Consistent marginals for the spin-(½, 1, ½) Ising–Heisenberg double comb with rhombic anisotropy and a field along z

Each cell n ∈ ℤ has spins aₙ, bₙ and cₙ of lengths ½, 1 and ½ (ħ = 1), and

H = Σₙ [bₙ·bₙ₊₁ + aᶻₙbᶻₙ + bᶻₙcᶻₙ − 0.25 [(bˣₙ)² − (bʸₙ)²] − 1.5 (aᶻₙ + bᶻₙ + cᶻₙ)].

Bound the ground-state energy per cell, e, by requiring a cluster's density matrix to look translation invariant.

Gaps and percentages come from the printed, rounded numbers.

On the consecutive sites a₁, b₁, c₁, a₂, b₂ (written a₁…b₂), sharing each term equally among its copies gives

K = b₁·b₂ + (1/2) (aᶻ₁bᶻ₁ + aᶻ₂bᶻ₂) + bᶻ₁cᶻ₁ − (1/8) [(bˣ₁)² − (bʸ₁)² + (bˣ₂)² − (bʸ₂)²] − (3/4) (aᶻ₁ + aᶻ₂ + bᶻ₁ + bᶻ₂) − (3/2) cᶻ₁,

whose translates add up to H. The sectors of K begin at −3.6611 for even parity of the number of steps down from all spins up and −3.242 for odd. So e ≥ −3.662 (bounds are verified and rounded outwards). Averaged over translations, the true state has the same reduced density matrix (marginal) on a₁b₁ and a₂b₂, and minimizing ⟨K⟩ under that condition raises the bound to −3.515. To see what matters, each row below requires one more operator to have the same mean on all its copies in the cluster. Each was picked for its gain and simplicity, from up to 13 tried at that step. Any last rows that gained almost nothing are left out.

operator | copies' means in the previous optimal density matrix | e ≥ | part of the full gain so far
aᶻₙbᶻₙ | −0.27, 0.27 | −3.515 | 100%

The multipliers of these conditions add terms that cancel between translates. Rounded, they give the certificate

K′ = b₁·b₂ + aᶻ₂bᶻ₂ + bᶻ₁cᶻ₁ − 0.125 [(bˣ₁)² − (bʸ₁)²] − 0.125 [(bˣ₂)² − (bʸ₂)²] − 0.75 aᶻ₁ − 0.75 aᶻ₂ − 0.75 bᶻ₁ − 0.75 bᶻ₂ − 1.5 cᶻ₁.

The sectors of K′ begin at −3.5142 for even parity and −3.244 for odd. The lowest is a root of 32λ³ + 144λ² + 110λ − 3. So e ≥ −3.515.

On b₁…b₃, equal shares give −3.414, and equal marginals on b₁…b₂ and b₂…b₃ give −3.041.

operator | copies' means in the previous optimal density matrix | e ≥ | part of the full gain so far
bᶻₙ | 0.82, −0.67, 0.82 | −3.096 | 85%
(bˣₙ)² − (bʸₙ)² | 0.43, 0.18, 0.43 | −3.052 | 97%

Rounded, the multipliers of these conditions give

K″ = 0.5 b₁·b₂ + 0.5 b₂·b₃ + 0.5 aᶻ₂bᶻ₂ + 0.5 aᶻ₃bᶻ₃ + 0.5 bᶻ₁cᶻ₁ + 0.5 bᶻ₂cᶻ₂ + 0.05 [(bˣ₁)² − (bʸ₁)²] − 0.35 [(bˣ₂)² − (bʸ₂)²] + 0.05 [(bˣ₃)² − (bʸ₃)²] − 0.75 aᶻ₂ − 0.75 aᶻ₃ − 0.35 bᶻ₁ − 0.8 bᶻ₂ − 0.35 bᶻ₃ − 0.75 cᶻ₁ − 0.75 cᶻ₂.

The sectors of K″ begin at −3.0542 for even parity and −3.051 for odd. So e ≥ −3.055. The last row's −3.052 uses the multipliers before rounding, and the full −3.041 uses all the conditions, in separate certificates.

Matrix-product states of bond dimension χ give e ≤ −2.924 (χ = 2), −2.940 (χ = 4) and −2.944 (χ = 8 to 32). The best product state found has −2.658, so the correlation energy is about 0.286. The table's three lower bounds impose no condition, equal means for the terms of H, and equal marginals. The gap from the third to −2.944 is given relative to the correlation energy.

best cluster tried of each length | states | no condition | terms of H | marginals | gap | time
b₁…b₂ | 36 | −3.515 | −3.515 | −3.515 | 200% | 0.2 s
a₁…b₂ | 72 | −3.662 | −3.515 | −3.515 | 200% | 0.03 s
a₁…c₂ | 144 | −3.515 | −3.515 | −3.515 | 200% | 0.05 s
b₁…b₃ | 432 | −3.414 | −3.052 | −3.041 | 34% | 0.9 s
c₁…a₄ | 576 | −3.515 | −3.515 | −3.515 | 200% | 1 s

Hence −3.041 ≤ e ≤ −2.944. The lower bound comes from the marginals on b₁…b₃, by a separate certificate that is not printed. On c₁…a₄, operators outside H add nothing to the digits of −3.515.

uncertified mean | optimum on 5 spins | on 8 | trial state
bₙ·bₙ₊₁ | −1.985 | −1.985 | −1.342
aᶻₙbᶻₙ | 0.001 | 0.001 | 0.035
bᶻₙcᶻₙ | 0.001 | 0.001 | 0.035
(bˣₙ)² − (bʸₙ)² | 0.114 | 0.114 | 0.269
aᶻₙ | 0.500 | 0.500 | 0.500
bᶻₙ | 0.002 | 0.002 | 0.070
cᶻₙ | 0.500 | 0.500 | 0.500

The optimum has entropy under 0.01 bits on a₁…b₂ but 1.57 on a₁b₁, a drop that no translation-invariant state can have. On c₁…a₄ the drop is 1.6 bits.

With coefficient g on O = aᶻₙ + bᶻₙ + cᶻₙ, equal marginals within c₁…a₄ and freshly optimized trial states with χ ≤ 16 give:

g | e ≥ | e ≤ | product state | gap | ⟨O⟩ at the optimum | in the trial state
−0.375 | −2.492 | −2.212 | −2.011 | 139% | 0.001 | 0.001
−0.75 | −2.764 | −2.213 | −2.011 | 273% | 0.999 | 0.002
−1.5 | −3.515 | −2.944 | −2.658 | 200% | 1.002 | 1.070
−2.25 | −4.267 | −3.799 | −3.563 | 198% | 1.006 | 1.213
−3 | −5.025 | −4.769 | −4.601 | 152% | 1.019 | 1.376